# Decoupling the two spins with squares of Cholesky vectors: one C–O π bond and two lone pairs of pyruvic acid with the three bonds at C4 in one plane

Pyruvic acid (C₃H₄O₃, SMILES CC(=O)C(=O)O, with its heavy atoms numbered from the left), with the three bonds at C4 in one plane. Bond lengths in Å: C4–O5 1.20. We keep 6 electrons in 4 localized RHF/6-31G orbitals, and freeze the other 40. Filled in the mean field: 1 = p(O6), 2 = π(C4–O5), 3 = p(O5). Empty: 4 = π*(C4–O5). The exchange integrals (pq|pq) listed below are rounded up, to keep the repulsion positive.

H = Σ h_pq E_pq + ½ Σ (pq|rs) (E_pq E_rs − δ_qr E_ps), where E_pq = a†_p↑ a_q↑ + a†_p↓ a_q↓. It is defined by these rounded integrals, in millihartree, with h_pq = h_qp and (pq|rs) = (qp|rs) = (rs|pq). Any others are zero.
h11 = −2343, h22 = −2846, h33 = −2929, h44 = −2272, h12 = −12, h14 = −71, h23 = −1, h24 = 280, h34 = 1
(11|11) = 716, (11|22) = 271, (11|33) = 249, (11|44) = 370, (22|22) = 594, (22|33) = 588, (22|44) = 508, (33|33) = 736, (33|44) = 466, (44|44) = 548
(12|12) = 9, (13|13) = 2, (14|14) = 57, (23|23) = 28, (24|24) = 148, (34|34) = 13
(11|12) = −1, (11|13) = 1, (11|14) = −118, (11|24) = 58, (22|12) = −14, (22|14) = 60, (22|24) = −101, (33|12) = −26, (33|14) = 52, (33|24) = −151, (33|34) = −1, (44|12) = 11, (44|14) = 46, (44|23) = 1, (44|24) = 20
(12|14) = 7, (12|24) = 33, (13|23) = −3, (13|34) = 2, (14|24) = −3, (23|34) = −16, (24|34) = 1

Proved bounds are rounded outwards, and the gaps between them come from the printed numbers. Means, estimates and other approximate numbers below are rounded one at a time, so a list of them can miss its exact total in the last digit, and one that shows as zero may just be small. The bounds and gains that are used to compare choices come from unrounded coefficients, so a proof with rounded ones can differ from them. Choices that are combined are tuned again together, so their gains do not simply add.

The aim is to bound the lowest energy E of 6 electrons from below. Every level has a state with three electrons of each spin. One spin then has 4 states, against 16 for both together. So the plan is to pay for the repulsion between opposite spins with squares, and to solve what is left for each spin exactly.

## A trial state

H is small enough to diagonalize numerically, so we use the ground state and its energy to choose a short trial state, allowing up to seven configurations and 26 determinants in all. For an upper bound, mix these configurations, where |2↑2↓⟩ means a†_1↑ a†_1↓ a†_2↑ a†_3↑ a†_3↓ a†_4↓ acting on the vacuum, and so on:
φ1 = |2220⟩
φ2 = |2022⟩
φ3 = |0222⟩
φ4 = |2↑2↓⟩ − |2↓2↑⟩
The determinant |2220⟩ has the energy −2·2343 − 2·2846 − 2·2929 + 716 + 594 + 736 + 4·271 + 4·249 + 4·588 − 2·9 − 2·2 − 2·28 = −9836. By the Slater–Condon rules, the lower triangle of ⟨φi|H + 9836|φj⟩ is
φ1: 0
φ2: 148, 944
φ3: 57, 9, 1490
φ4: 4, 246, −14, 1114
Take ψ = 50 φ1 − 8 φ2 − 2 φ3 + φ4. Then ⟨ψ|H + 9836|ψ⟩ = −65502 and ⟨ψ|ψ⟩ = 2570, so E ≤ −9836 − 65502/2570 ≤ −9861.4.

## The repulsion between the spins

For one spin, let δn1 be the occupation of orbital 1 less its value in φ1, let T12 = a†_1 a_2 + a†_2 a_1, and so on, and let X_pq be δn_p for p = q and T_pq for p < q. Then
H = −4262 + H↑ + H↓ + C, with C = Σ (pq|rs) X_pq↑ X_rs↓.
Here H↑ has all the terms that act only on up electrons, along with the mean field of the down electrons in φ1, and likewise H↓. Eliminate δn4, since the δn add up to zero, and factorize C by Cholesky's method, each time taking the largest remaining diagonal element among the T that excite φ1. With the vectors rounded, and their weights lowered to keep the rest positive,
C = 146 L1↑ L1↓ + 56 L2↑ L2↓ + 12 L3↑ L3↓ + C′
L1 = T24 + 0.26 δn1 − 0.82 δn2 − 1.16 δn3 + 0.22 T12 − 0.02 T14 + 0.01 T34
L2 = T14 − 2.87 δn1 + 0.2 δn2 + 0.05 δn3 + 0.13 T12
L3 = T34 − 0.03 δn1 + 0.09 δn2 + 0.05 δn3 − 0.02 T12 + 0.15 T13 − 1.23 T23 − 0.04 T24
Exact elimination shows that the matrix of C′ is positive too, so C′ is a sum of more such terms.

## The plain squares

The square (L↑ + L↓)² shows that L↑ L↓ ≥ −½ L↑² − ½ L↓². Using this for every term cancels the repulsion within each spin too, and leaves each spin the one-electron operator
F = −2896 − 263 δn1 − 329.5 δn2 − 172.5 δn3 + 33 δn4 − 83.5 T12 + 1.5 T13 − 64.5 T14 − 1.5 T23 − 63 T24 − 0.5 T34
Its lowest eigenvalue, rounded down and checked in exact arithmetic, gives Onsager's bound, E ≥ −4262 − 2·2915.1 = −10092.2, which is about 230.8 below the upper bound. In φ1, each T_ia from a filled to an empty orbital has ⟨T_ia²⟩ = 1, so these squares have the mean Σ (ia|ia) = 57 + 148 + 13 = 218.

## Squares that nearly vanish

Let A be the anti-Hermitian partner of L, with a†_i a_a − a†_a a_i in place of each such T_ia, and no other terms. Then L + A annihilates φ1. For any w > 0 and any y,
w |L↑ + y A↑ + L↓/4w|² = ½ L↑ L↓ + w |L↑ + y A↑|² + L↓²/16w,
where |B|² = B†B, and the same square with the spins exchanged pays for the other half. The plain square has w = ¼ and y = 0. With y near 1, a larger w lowers φ1 less, but lowers the state that L excites more. Suppose that L has the weight K, and that the state excited by its first T lies Δ above φ1 in F. If nothing else mattered, the best values would be w = √(Δ² + K²)/4K and y = Δ/√(Δ² + K²), and would raise the bound by K + Δ − √(Δ² + K²).

That estimate takes each vector alone, and ignores all other states and terms. The last column is what each really adds to those above it, with every w and y tuned (computed, not proved).

| vector | K | Δ | estimated w | estimated gain | computed gain |
| --- | --- | --- | --- | --- | --- |
| L1 | 146 | 362.5 | 0.7 | 117.7 | 108.9 |
| L2 | 56 | 296 | 1.3 | 50.7 | 62.6 |
| L3 | 12 | 205.5 | 4.3 | 11.6 | 13.9 |

Treat L1, L2 and L3, and keep the plain squares for the rest. Each spin is then left with the matrix F − Σ K (w |L + y A|² + L²/16w − ½ L²). Rounding can spoil the best w and y, so for a proof we tune them three times, with different safety margins, and keep the best rounded set.
Tuning gives (w, y) = (0.45, 0.95) for L1, (w, y) = (0.42, 1) for L2 and (w, y) = (0.9, 1.2) for L3. With one spin's occupations written in a row, the diagonal elements of its matrix are then about
1110: −2819, 1101: −2764, 1011: −2749, 0111: −2708
Its lowest eigenvector has a weight of about 0.86 on the mean field, and its lowest eigenvalue is at least −2822.5. So E ≥ −4262 − 2·2822.5 = −9907.

The lower bound is at most 45.6 below the upper bound. Evaluating each nonnegative part in ψ shows where that slack lies.

| part | slack |
| --- | --- |
| the squares for L1 | 13.6 |
| the squares for L2 | 13.8 |
| the squares for L3 | 3.3 |
| the plain squares for the rest of C | 5.0 |
| each spin's matrix, above its lowest eigenvalue | 9.9 |

## Recentring

Each spin can now move away from the mean field without paying for the repulsion between the two spins' displacements. To make it pay, measure each X from a new centre x. Then
C = Σ (pq|rs) [(X↑ − x)_pq (X↓ − x)_rs + x_pq (X↑ + X↓ − x)_rs].
Treat the first term as before, with the same A, and give each spin its own linear term and half of the constant. The best centres are the means of the X in the lowest state, or mixture of states, that results.

In the present eigenvector, the largest means are about 0.14 for δn4, 0.59 for T14 and −0.36 for T24. A numerical search leads to the centres −0.03 for δn1, −0.05 for δn2, 0.08 for δn4, 0.08 for T12, 0.03 for T14 and 0.01 for T34.
Tuning gives (w, y) = (0.5, 0.9) for L1, (w, y) = (0.47, 0.98) for L2 and (w, y) = (0.82, 1.03) for L3. With one spin's occupations written in a row, the diagonal elements of its matrix are then about
1110: −2818, 1101: −2738, 1011: −2751, 0111: −2693
Its lowest eigenvector has a weight of about 0.99 on the mean field, and its lowest eigenvalue is at least −2817.9. So E ≥ −4262 − 2·2817.9 = −9897.8.

The lower bound is at most 36.4 below the upper bound. Evaluating each nonnegative part in ψ shows where that slack lies.

| part | slack |
| --- | --- |
| the squares for L1 | 10.7 |
| the squares for L2 | 13.9 |
| the squares for L3 | 2.7 |
| the plain squares for the rest of C | 5.1 |
| each spin's matrix, above its lowest eigenvalue | 3.9 |
| rounding of the total and of the rows above | 0.1 |

## Result

So −9897.8 ≤ E ≤ −9861.4 is proved for this Hamiltonian. The window is 36.4 millihartree wide, against the 25.4 by which the upper bound lies below the mean-field determinant. Diagonalizing in floating point gives E ≈ −9862.0, which isn't part of the proof.

# The same method for one C–O π bond and two lone pairs of pyruvic acid with the three bonds at C4 each 32° out of plane

Pyruvic acid (C₃H₄O₃, SMILES CC(=O)C(=O)O, with its heavy atoms numbered from the left), with the three bonds at C4 each 32° out of plane. Bond lengths in Å: C4–O5 1.20. We keep 6 electrons in 4 localized RHF/6-31G orbitals, and freeze the other 40. Filled in the mean field: 1 = p(O6), 2 = π(C4–O5), 3 = p(O5). Empty: 4 = π*(C4–O5). The exchange integrals (pq|pq) listed below are rounded up, to keep the repulsion positive.

H = Σ h_pq E_pq + ½ Σ (pq|rs) (E_pq E_rs − δ_qr E_ps), where E_pq = a†_p↑ a_q↑ + a†_p↓ a_q↓. It is defined by these rounded integrals, in millihartree, with h_pq = h_qp and (pq|rs) = (qp|rs) = (rs|pq). Any others are zero.
h11 = −2465, h22 = −2827, h33 = −3000, h44 = −2340, h12 = −35, h13 = −53, h14 = −42, h23 = −6, h24 = 313, h34 = −3
(11|11) = 753, (11|22) = 295, (11|33) = 283, (11|44) = 342, (22|22) = 546, (22|33) = 556, (22|44) = 523, (33|33) = 771, (33|44) = 493, (44|44) = 561
(12|12) = 7, (13|13) = 2, (14|14) = 23, (23|23) = 25, (24|24) = 164, (34|34) = 16
(11|12) = 1, (11|13) = −5, (11|14) = −76, (11|23) = 3, (11|24) = 29, (11|34) = −3, (22|12) = −8, (22|14) = 38, (22|23) = 1, (22|24) = −64, (22|34) = 1, (33|12) = −24, (33|13) = −3, (33|14) = 35, (33|23) = 2, (33|24) = −161, (33|34) = 5, (44|12) = 4, (44|14) = 35, (44|24) = 16
(12|13) = 1, (12|14) = 1, (12|24) = 26, (13|14) = 1, (13|23) = −3, (13|24) = 2, (13|34) = 2, (14|24) = −3, (23|24) = −1, (23|34) = −17, (24|34) = −4

The aim is to bound the lowest energy E of 6 electrons from below. Every level has a state with three electrons of each spin. One spin then has 4 states, against 16 for both together.

## A trial state

H is small enough to diagonalize numerically, so we use the ground state and its energy to choose a short trial state, allowing up to seven configurations and 26 determinants in all. For an upper bound, mix these configurations, where |2↑2↓⟩ means a†_1↑ a†_1↓ a†_2↑ a†_3↑ a†_3↓ a†_4↓ acting on the vacuum, and so on:
φ1 = |2220⟩
φ2 = |2022⟩
φ3 = |2↑2↓⟩ − |2↓2↑⟩
φ4 = |↑↓22⟩ − |↓↑22⟩
The determinant |2220⟩ has the energy −2·2465 − 2·2827 − 2·3000 + 753 + 546 + 771 + 4·295 + 4·283 + 4·556 − 2·7 − 2·2 − 2·25 = −10046. By the Slater–Condon rules, the lower triangle of ⟨φi|H + 10046|φj⟩ is
φ1: 0
φ2: 164, 911
φ3: 2, 162, 1178
φ4: 6, −136, 58, 1684
Take ψ = 50 φ1 − 9 φ2 + φ3 − φ4. Then ⟨ψ|H + 10046|ψ⟩ = −76827 and ⟨ψ|ψ⟩ = 2585, so E ≤ −10046 − 76827/2585 ≤ −10075.7.

## The repulsion between the spins

For one spin, let δn1 be the occupation of orbital 1 less its value in φ1, let T12 = a†_1 a_2 + a†_2 a_1, and so on, and let X_pq be δn_p for p = q and T_pq for p < q. Then
H = −4338 + H↑ + H↓ + C, with C = Σ (pq|rs) X_pq↑ X_rs↓.
Eliminate δn4, since the δn add up to zero, and factorize C by Cholesky's method, each time taking the largest remaining diagonal element among the T that excite φ1. With the vectors rounded, and their weights lowered to keep the rest positive,
C = 162 L1↑ L1↓ + 22 L2↑ L2↓ + 15 L3↑ L3↓ + C′
L1 = T24 + 0.08 δn1 − 0.49 δn2 − 1.08 δn3 + 0.16 T12 + 0.01 T13 − 0.02 T14 − 0.01 T23 − 0.02 T34
L2 = T14 − 4.83 δn1 + 0.06 δn2 − 0.15 δn3 + 0.07 T12 + 0.05 T13 + 0.01 T24
L3 = T34 − 0.17 δn1 − 0.04 δn2 + 0.09 δn3 + 0.03 T12 + 0.13 T13 − 1.07 T23 − 0.05 T24
Exact elimination shows that the matrix of C′ is positive too, so C′ is a sum of more such terms.

## The plain squares

The square (L↑ + L↓)² shows that L↑ L↓ ≥ −½ L↑² − ½ L↓². Using this for every term cancels the repulsion within each spin too, and leaves each spin the one-electron operator
F = −2955.5 − 195.5 δn1 − 404 δn2 − 187 δn3 − 6 δn4 − 90.5 T12 − 65 T13 − 41.5 T14 + 6 T23 − 47 T24 + 0.5 T34
Its lowest eigenvalue, rounded down and checked in exact arithmetic, gives Onsager's bound, E ≥ −4338 − 2·2967 = −10272, which is about 196.3 below the upper bound. In φ1, each T_ia from a filled to an empty orbital has ⟨T_ia²⟩ = 1, so these squares have the mean Σ (ia|ia) = 23 + 164 + 16 = 203.

## Squares that nearly vanish

The last column is what each really adds to those above it, with every w and y tuned (computed, not proved).

| vector | K | Δ | estimated w | estimated gain | computed gain |
| --- | --- | --- | --- | --- | --- |
| L1 | 162 | 398 | 0.7 | 130.3 | 93.1 |
| L2 | 22 | 189.5 | 2.2 | 20.7 | 48.5 |
| L3 | 15 | 181 | 3.0 | 14.4 | 5.9 |

Treat L1, L2 and L3, and keep the plain squares for the rest.
Tuning gives (w, y) = (0.4, 0.85) for L1, (w, y) = (0.28, 1.23) for L2 and (w, y) = (0.36, 0.82) for L3. With one spin's occupations written in a row, the diagonal elements of its matrix are then about
1110: −2891, 1101: −2799, 1011: −2727, 0111: −2793
Its lowest eigenvector has a weight of about 0.81 on the mean field, and its lowest eigenvalue is at least −2893.5. So E ≥ −4338 − 2·2893.5 = −10125.

The lower bound is at most 49.3 below the upper bound.

| part | slack |
| --- | --- |
| the squares for L1 | 14.2 |
| the squares for L2 | 10.4 |
| the squares for L3 | 6.2 |
| the plain squares for the rest of C | 4.9 |
| each spin's matrix, above its lowest eigenvalue | 13.5 |
| rounding of the total and of the rows above | 0.1 |

## Recentring

Each spin can now move away from the mean field without paying for the repulsion between the two spins' displacements. To make it pay, measure each X from a new centre x.

In the present eigenvector, the largest means are about 0.19 for δn4, 0.63 for T14 and −0.42 for T34. A numerical search leads to the centres −0.04 for δn1, −0.05 for δn2, −0.03 for δn3, 0.12 for δn4, 0.09 for T12, 0.07 for T13, 0.06 for T14, −0.07 for T23, −0.02 for T24 and −0.05 for T34.
Tuning gives (w, y) = (0.52, 0.87) for L1, (w, y) = (0.36, 1.13) for L2 and (w, y) = (0.59, 0.9) for L3. With one spin's occupations written in a row, the diagonal elements of its matrix are then about
1110: −2885, 1101: −2800, 1011: −2791, 0111: −2749
Its lowest eigenvector has a weight of about 0.43 on the mean field, and its lowest eigenvalue is at least −2885.5. So E ≥ −4338 − 2·2885.5 = −10109.

The lower bound is at most 33.3 below the upper bound.

| part | slack |
| --- | --- |
| the squares for L1 | 6.4 |
| the squares for L2 | 11.1 |
| the squares for L3 | 4.3 |
| the plain squares for the rest of C | 5.7 |
| each spin's matrix, above its lowest eigenvalue | 5.8 |

## Result

So −10109.0 ≤ E ≤ −10075.7 is proved for this Hamiltonian. The window is 33.3 millihartree wide, against the 29.7 by which the upper bound lies below the mean-field determinant. Diagonalizing in floating point gives E ≈ −10076.4, which isn't part of the proof.

# The same method for 6 electrons in 4 orbitals of pyruvic acid with the three bonds at C4 each 40° out of plane

Pyruvic acid (C₃H₄O₃, SMILES CC(=O)C(=O)O, with its heavy atoms numbered from the left), with the three bonds at C4 each 40° out of plane. Bond lengths in Å: C2–C4 1.54; C4–O5 1.20. We keep 6 electrons in 4 localized RHF/6-31G orbitals, and freeze the other 40. Filled in the mean field: 1 = p(O6), 2 = σ(C2–C4–O5), 3 = p(O5). Empty: 4 = π*(C4–O5). The exchange integrals (pq|pq) listed below are rounded up, to keep the repulsion positive.

H = Σ h_pq E_pq + ½ Σ (pq|rs) (E_pq E_rs − δ_qr E_ps), where E_pq = a†_p↑ a_q↑ + a†_p↓ a_q↓. It is defined by these rounded integrals, in millihartree, with h_pq = h_qp and (pq|rs) = (qp|rs) = (rs|pq). Any others are zero.
h11 = −2555, h22 = −2913, h33 = −3068, h44 = −2279, h12 = −70, h13 = −104, h14 = −22, h23 = −6, h24 = 296, h34 = −5
(11|11) = 773, (11|22) = 313, (11|33) = 305, (11|44) = 339, (22|22) = 534, (22|33) = 547, (22|44) = 501, (33|33) = 796, (33|44) = 483, (44|44) = 560
(12|12) = 6, (13|13) = 3, (14|14) = 11, (23|23) = 23, (24|24) = 139, (34|34) = 15
(11|13) = −5, (11|14) = −49, (11|23) = 6, (11|24) = 19, (11|34) = −2, (22|12) = −1, (22|13) = 2, (22|14) = 22, (22|24) = −56, (22|34) = 2, (33|12) = −17, (33|13) = −1, (33|14) = 22, (33|24) = −147, (33|34) = 5, (44|12) = 4, (44|13) = 1, (44|14) = 23, (44|23) = −2, (44|24) = 32, (44|34) = −1
(12|13) = 2, (12|23) = 1, (12|24) = 16, (13|23) = −2, (13|24) = 2, (13|34) = 2, (14|24) = −1, (23|24) = −1, (23|34) = −16, (24|34) = −4

The aim is to bound the lowest energy E of 6 electrons from below. Every level has a state with three electrons of each spin. One spin then has 4 states, against 16 for both together.

## A trial state

H is small enough to diagonalize numerically, so we use the ground state and its energy to choose a short trial state, allowing up to seven configurations and 26 determinants in all. For an upper bound, mix these configurations, where |2↑2↓⟩ means a†_1↑ a†_1↓ a†_2↑ a†_3↑ a†_3↓ a†_4↓ acting on the vacuum, and so on:
φ1 = |2220⟩
φ2 = |2022⟩
φ3 = |2↑2↓⟩ − |2↓2↑⟩
The determinant |2220⟩ has the energy −2·2555 − 2·2913 − 2·3068 + 773 + 534 + 796 + 4·313 + 4·305 + 4·547 − 2·6 − 2·3 − 2·23 = −10373. By the Slater–Condon rules, the lower triangle of ⟨φi|H + 10373|φj⟩ is
φ1: 0
φ2: 139, 1148
φ3: 0, 176, 1334
Take ψ = 50 φ1 − 6 φ2 + φ3. Then ⟨ψ|H + 10373|ψ⟩ = −42850 and ⟨ψ|ψ⟩ = 2538, so E ≤ −10373 − 42850/2538 ≤ −10389.8.

## The repulsion between the spins

For one spin, let δn1 be the occupation of orbital 1 less its value in φ1, let T12 = a†_1 a_2 + a†_2 a_1, and so on, and let X_pq be δn_p for p = q and T_pq for p < q. Then
H = −4433 + H↑ + H↓ + C, with C = Σ (pq|rs) X_pq↑ X_rs↓.
Eliminate δn4, since the δn add up to zero, and factorize C by Cholesky's method, each time taking the largest remaining diagonal element among the T that excite φ1. With the vectors rounded, and their weights lowered to keep the rest positive,
C = 137 L1↑ L1↓ + 14 L2↑ L2↓ + 10 L3↑ L3↓ + C′
L1 = T24 − 0.09 δn1 − 0.63 δn2 − 1.29 δn3 + 0.12 T12 + 0.01 T13 − 0.01 T14 − 0.01 T23 − 0.03 T34
L2 = T34 − 0.09 δn1 + 0.03 δn2 + 0.05 δn3 + 0.03 T12 + 0.14 T13 − 1.08 T23 + 0.01 T24
L3 = T14 − 6.56 δn1 − 0.17 δn2 − 0.25 δn3 + 0.01 T12 + 0.03 T24
Exact elimination shows that the matrix of C′ is positive too, so C′ is a sum of more such terms.

## The plain squares

The square (L↑ + L↓)² shows that L↑ L↓ ≥ −½ L↑² − ½ L↓². Using this for every term cancels the repulsion within each spin too, and leaves each spin the one-electron operator
F = −3052.5 − 169.5 δn1 − 476 δn2 − 190.5 δn3 + 4.5 δn4 − 104 T12 − 109.5 T13 − 28 T14 + 7 T23 − 52 T24 + 3.5 T34
Its lowest eigenvalue, rounded down and checked in exact arithmetic, gives Onsager's bound, E ≥ −4433 − 2·3061.5 = −10556, which is about 166.2 below the upper bound. In φ1, each T_ia from a filled to an empty orbital has ⟨T_ia²⟩ = 1, so these squares have the mean Σ (ia|ia) = 11 + 139 + 15 = 165.

## Squares that nearly vanish

The last column is what each really adds to those above it, with every w and y tuned (computed, not proved).

| vector | K | Δ | estimated w | estimated gain | computed gain |
| --- | --- | --- | --- | --- | --- |
| L1 | 137 | 480.5 | 0.9 | 117.9 | 69.0 |
| L2 | 14 | 195 | 3.5 | 13.5 | 0.9 |
| L3 | 10 | 174 | 4.4 | 9.7 | 33.4 |

Treat L1 and L3, and keep the plain squares for the rest.
Tuning gives (w, y) = (0.34, 0.86) for L1 and (w, y) = (0.26, 1.42) for L3. With one spin's occupations written in a row, the diagonal elements of its matrix are then about
1110: −3008, 1101: −2863, 1011: −2691, 0111: −2891
Its lowest eigenvector has a weight of about 0.92 on the mean field, and its lowest eigenvalue is at least −3010.7. So E ≥ −4433 − 2·3010.7 = −10454.4.

The lower bound is at most 64.6 below the upper bound.

| part | slack |
| --- | --- |
| the squares for L1 | 26.8 |
| the squares for L3 | 5.7 |
| the plain squares for the rest of C | 19.2 |
| each spin's matrix, above its lowest eigenvalue | 12.8 |
| rounding of the total and of the rows above | 0.1 |

## Recentring

Each spin can now move away from the mean field without paying for the repulsion between the two spins' displacements. To make it pay, measure each X from a new centre x.

In the present eigenvector, the largest means are about 0.08 for δn4, 0.41 for T14 and −0.33 for T34. With every vector treated, and the centres tuned to suit, going back to the plain square would lose about 7.2 for L2 (computed, not proved). So treat L2 too. For that choice, a numerical search leads to the centres −0.05 for δn1, −0.02 for δn2, −0.05 for δn3, 0.12 for δn4, 0.06 for T12, 0.1 for T13, 0.09 for T14, −0.06 for T23, −0.05 for T24 and −0.11 for T34.
Tuning gives (w, y) = (0.58, 0.94) for L1, (w, y) = (0.45, 0.85) for L2 and (w, y) = (0.31, 1.21) for L3. With one spin's occupations written in a row, the diagonal elements of its matrix are then about
1110: −2995, 1101: −2884, 1011: −2820, 0111: −2814
Its lowest eigenvector has a weight of about 1.00 on the mean field, and its lowest eigenvalue is at least −2994.8. So E ≥ −4433 − 2·2994.8 = −10422.6.

The lower bound is at most 32.8 below the upper bound.

| part | slack |
| --- | --- |
| the squares for L1 | 7.9 |
| the squares for L2 | 4.6 |
| the squares for L3 | 8.0 |
| the plain squares for the rest of C | 7.2 |
| each spin's matrix, above its lowest eigenvalue | 5.0 |
| rounding of the total and of the rows above | 0.1 |

## Result

So −10422.6 ≤ E ≤ −10389.8 is proved for this Hamiltonian. The window is 32.8 millihartree wide, against the 16.8 by which the upper bound lies below the mean-field determinant. Diagonalizing in floating point gives E ≈ −10390.5, which isn't part of the proof.